Building Bazley's bound for ¹Σg⁺, ³Σu⁺ and ¹Σu⁺ in LiH₆⁷⁺ (line, R = 1.5 bohr)

Two electrons move in the continuum around fixed nuclei: H(1), H(2), H(3), Li, H(4), H(5) and H(6) lie on a line in that order, with spacing R, where R = 1.5. In atomic units Ĥ = h₁ + h₂ + 1/r₁₂, with h = −∇²/2 − 1/r_H(1) − 1/r_H(2) − 1/r_H(3) − 3/r_Li − 1/r_H(4) − 1/r_H(5) − 1/r_H(6). Energies omit the nuclear repulsion, 4·1/1.5 + 2·3/1.5 + 3·1/3 + 2·3/3 + 2·1/4.5 + 2·3/4.5 + 3·1/6 + 2·1/7.5 + 1/9 ≈ 12.322. The point group is D∞h, of whose rotations about the z axis only multiples of 45° are used to sort the states. In each of the sectors ¹Σg⁺ (totally symmetric), ³Σu⁺ (transforming like z) and ¹Σu⁺, the levels are E₀ ≤ E₁ ≤ …, with each multiplet counted once. Which configurations carry the lower bound on E₀?

Bounds are rounded outwards (lower ones down, upper ones up). Gaps and percentages come from the printed numbers.

The states of h below −1.98 are counted by the eigenvalues above 1 of its Birman–Schwinger kernel. Expanding that in 2695 Sturmians, with a bound on the rest, shows that eigenvalue number 18 is at most 0.984, so there are only 17: 5×σg + 4×σu + 2×πu + πg + δg. Gaussian orbitals |i⟩ approximate those, and 3×σg + πu + πg + 2×σu more, marked °, allow for correlation. Bounds on their residuals prove h ≥ Σ eᵢ|i⟩⟨i| − 1.98(1 − P), where P projects on all 26. These are the main ones used below, with their radius about the centre of charge, their mean inverse distance from each kind of centre (which shows where they sit) and their e:

orbital | √⟨r²⟩ | ⟨1/r_H(1)⟩ | ⟨1/r_H(2)⟩ | ⟨1/r_H(3)⟩ | ⟨1/r_Li⟩ | e
1σg | 0.580 | 0.22 | 0.33 | 0.67 | 3.00 | −6.952
1σu | 1.69 | 0.25 | 0.43 | 0.89 | 0.76 | −4.000
2σg | 2.03 | 0.26 | 0.48 | 0.82 | 0.75 | −3.742
1πu | 1.51 | 0.22 | 0.32 | 0.56 | 0.87 | −3.265
2σu | 3.1 | 0.41 | 0.69 | 0.46 | 0.45 | −3.068
3σg | 3.0 | 0.39 | 0.61 | 0.44 | 0.56 | −2.982
4σg | 2.7 | 0.32 | 0.36 | 0.55 | 0.53 | −2.570
1πg | 2.4 | 0.24 | 0.37 | 0.51 | 0.49 | −2.510
3σu | 3.9 | 0.55 | 0.41 | 0.41 | 0.43 | −2.285
5σg | 3.9 | 0.48 | 0.37 | 0.39 | 0.42 | −2.098
4σu | 3.1 | 0.23 | 0.35 | 0.42 | 0.37 | −2.033
6σg° | 3.1 | 0.32 | 0.85 | 0.50 | 0.55 | −1.748
5σu° | 2.4 | 0.30 | 0.57 | 0.87 | 0.99 | −1.355
7σg° | 2.4 | 0.26 | 0.53 | 0.91 | 0.71 | −1.226
6σu° | 3.0 | 0.35 | 0.95 | 0.44 | 0.54 | −0.820
8σg° | 2.1 | 0.26 | 0.35 | 0.66 | 2.39 | −0.691

Without repulsion a configuration has its bare energy, the sum of its e. A state with an electron outside P is only known to lie above −6.952 − 1.98 = −8.932, a ceiling on every bound from these orbitals. Bazley's projection restores part of the repulsion: by Cauchy–Schwarz, 1/r₁₂ is at least the operator that is (Q r₁₂ Q)⁻¹ on a set Q of configurations and 0 elsewhere, so that replacement lowers every level. A bound is set either by an eigenvalue of the matrix inside Q or by something left outside. Q starts from the lowest configuration. Each later step adds the lowest one outside if that holds the bound down, and otherwise the one that gains most at that step. The first few give a certificate: with their bare energies D on a diagonal and a rounded matrix M ≥ Q r₁₂ Q, completing squares in D + M⁻¹ − x leaves as many negative ones as there are eigenvalues below x. That is done with the exact M⁻¹ and shown rounded, without terms under 0.0005, and rounding M and x can leave it a little below the table's row for the same configurations. The conclusions use each table's last row, and not these short certificates.

¹Σg⁺ has 8·9/2 (σg⊗σg) + 6·7/2 (σu⊗σu) + 3·4/2 (πu⊗πu) + 2·3/2 (πg⊗πg) + 1·2/2 (δg⊗δg) = 67 configurations. From above, 128 correlated Gaussians give −12.1853, which leaves 1.7187 to recover from bare (1σg)².

added to Q | its bare energy | bound set by | E₀ ≥ | recovered
(1σg)² | −6.952 − 6.952 = −13.904 | Q's matrix | −12.538 | 79.5%
1σg 2σg | −6.952 − 3.742 = −10.694 | Q's matrix | −12.508 | 81.2%
1σg 3σg | −6.952 − 2.982 = −9.934 | Q's matrix | −12.487 | 82.4%
1σg 8σg° | −6.952 − 0.691 = −7.643 | Q's matrix | −12.460 | 84.0%
1σg 5σg | −6.952 − 2.098 = −9.050 | Q's matrix | −12.433 | 85.6%
1σg 6σg° | −6.952 − 1.748 = −8.700 | Q's matrix | −12.424 | 86.1%
1σg 7σg° | −6.952 − 1.226 = −8.178 | Q's matrix | −12.413 | 86.8%
all 67 |  | Q's matrix | −12.343 | 90.8%

For the first three, with x = −12.489:

rows of M | rows of M⁻¹, to four decimals | diagonal of D + M⁻¹ − x
0.733  −0.199  −0.139 | 1.4318  0.1760  0.1041 | 0.0168
−0.199  1.951  −0.561 | 0.1760  0.5648  0.1194 | 2.3598
−0.139  −0.561  2.859 | 0.1041  0.1194  0.3783 | 2.9333

The quadratic form is about 2.933(v₃ + 0.036v₁ + 0.041v₂)² + 2.355(v₂ + 0.073v₁)² + 0.0006v₁². Outside Q nothing is below 1σg 4σg at −9.522, so E₀ ≥ −12.489, against the table's −12.487.

³Σu⁺ has 8·6 (σg⊗σu) + 3·2 (πu⊗πg) = 54 configurations. From above, 256 correlated Gaussians give −10.3049, which leaves 0.6471 to recover from bare 1σg 1σu.

added to Q | its bare energy | bound set by | E₀ ≥ | recovered
1σg 1σu | −6.952 − 4.000 = −10.952 | Q's matrix | −10.367 | 90.4%
1σg 2σu | −6.952 − 3.068 = −10.020 | Q's matrix | −10.353 | 92.6%
1σu 2σg | −4.000 − 3.742 = −7.742 | Q's matrix | −10.347 | 93.5%
1σg 3σu | −6.952 − 2.285 = −9.237 | Q's matrix | −10.342 | 94.3%
1σg 5σu° | −6.952 − 1.355 = −8.307 | Q's matrix | −10.339 | 94.7%
2σg 2σu | −3.742 − 3.068 = −6.810 | Q's matrix | −10.337 | 95.0%
2σg 5σu° | −3.742 − 1.355 = −5.097 | Q's matrix | −10.335 | 95.3%
all 54 |  | Q's matrix | −10.321 | 97.5%

For the first three, with x = −10.348:

rows of M | rows of M⁻¹, to four decimals | diagonal of D + M⁻¹ − x
1.709  −0.485  −0.249 | 0.6201  0.0991  0.0471 | 0.0161
−0.485  3.005  0.063 | 0.0991  0.3488  0.0009 | 0.6768
−0.249  0.063  3.146 | 0.0471  0.0009  0.3216 | 2.9276

The quadratic form is about 2.928(v₃ + 0.016v₁)² + 0.677(v₂ + 0.146v₁)² + 0.0009v₁². Outside Q nothing is below 1σg 3σu at −9.237, so E₀ ≥ −10.348, against the table's −10.347.

¹Σu⁺ has 8·6 (σg⊗σu) + 3·2 (πu⊗πg) = 54 configurations. From above, 256 correlated Gaussians give −10.2492, which leaves 0.7028 to recover from bare 1σg 1σu.

added to Q | its bare energy | bound set by | E₀ ≥ | recovered
1σg 1σu | −6.952 − 4.000 = −10.952 | Q's matrix | −10.329 | 88.6%
1σg 2σu | −6.952 − 3.068 = −10.020 | Q's matrix | −10.311 | 91.2%
1σg 3σu | −6.952 − 2.285 = −9.237 | Q's matrix | −10.302 | 92.5%
1σg 5σu° | −6.952 − 1.355 = −8.307 | Q's matrix | −10.293 | 93.8%
1σg 6σu° | −6.952 − 0.820 = −7.772 | Q's matrix | −10.290 | 94.2%
1σu 2σg | −4.000 − 3.742 = −7.742 | Q's matrix | −10.288 | 94.5%
1πu 1πg | −3.265 − 2.510 = −5.775 | Q's matrix | −10.286 | 94.8%
all 54 |  | Q's matrix | −10.274 | 96.5%

For the first three, with x = −10.303:

rows of M | rows of M⁻¹, to four decimals | diagonal of D + M⁻¹ − x
1.604  −0.539  −0.230 | 0.6844  0.1473  0.0798 | 0.0354
−0.539  2.976  −0.872 | 0.1473  0.3935  0.1052 | 0.6765
−0.230  −0.872  3.584 | 0.0798  0.1052  0.3097 | 1.3757

The quadratic form is about 1.376(v₃ + 0.058v₁ + 0.076v₂)² + 0.668(v₂ + 0.211v₁)² + 0.0009v₁². Outside Q nothing is below 1σg 4σu at −8.985, so E₀ ≥ −10.303, against the table's −10.302.

Taking out of the full Q every configuration with an orbital of one symmetry lowers the bounds by:

orbitals | ¹Σg⁺ | ³Σu⁺ | ¹Σu⁺
σg | 1.561 (to bare (1σg)²) | 0.631 (to bare 1σg 1σu) | 0.678 (to bare 1σg 1σu)
σu | 0.014 | 0.631 (to bare 1σg 1σu) | 0.678 (to bare 1σg 1σu)
πu | 0.030 | 0.003 | 0.007
πg | under 0.001 | 0.003 | 0.007
δg | under 0.001 | unused | unused

The full bounds took 87 s. In the vector that attains each (uncertified), the slack comes from the projected repulsion and from replacing h by e. Those two parts reach from the unrounded bound up to that vector's own true energy, and so need not add up to the gap to the Gaussians' upper bound. That gap is also given relative to the ionization energy (the ion's ground energy, from a separate trial function, less this level's upper bound: −6.949 + 12.185 = 5.236 for ¹Σg⁺, −6.949 + 10.304 = 3.355 for ³Σu⁺, −6.949 + 10.249 = 3.300 for ¹Σu⁺).

sector | leading weights | true − projected repulsion | ⟨h₁ + h₂⟩ − bare | gap
¹Σg⁺ | (1σg)² 0.980, 1σg 2σg 0.010, 1σg 3σg 0.0035 | 1.6505 − 1.4822 = 0.1683 | 0.0119 | 0.1577 (3.0%)
³Σu⁺ | 1σg 1σu 0.962, 1σg 2σu 0.034, 1σg 3σu 0.0018 | 0.6038 − 0.5914 = 0.0124 | 0.0048 | 0.0161 (0.48%)
¹Σu⁺ | 1σg 1σu 0.936, 1σg 2σu 0.057, 1σg 3σu 0.0034 | 0.6370 − 0.6118 = 0.0252 | 0.0054 | 0.0248 (0.75%)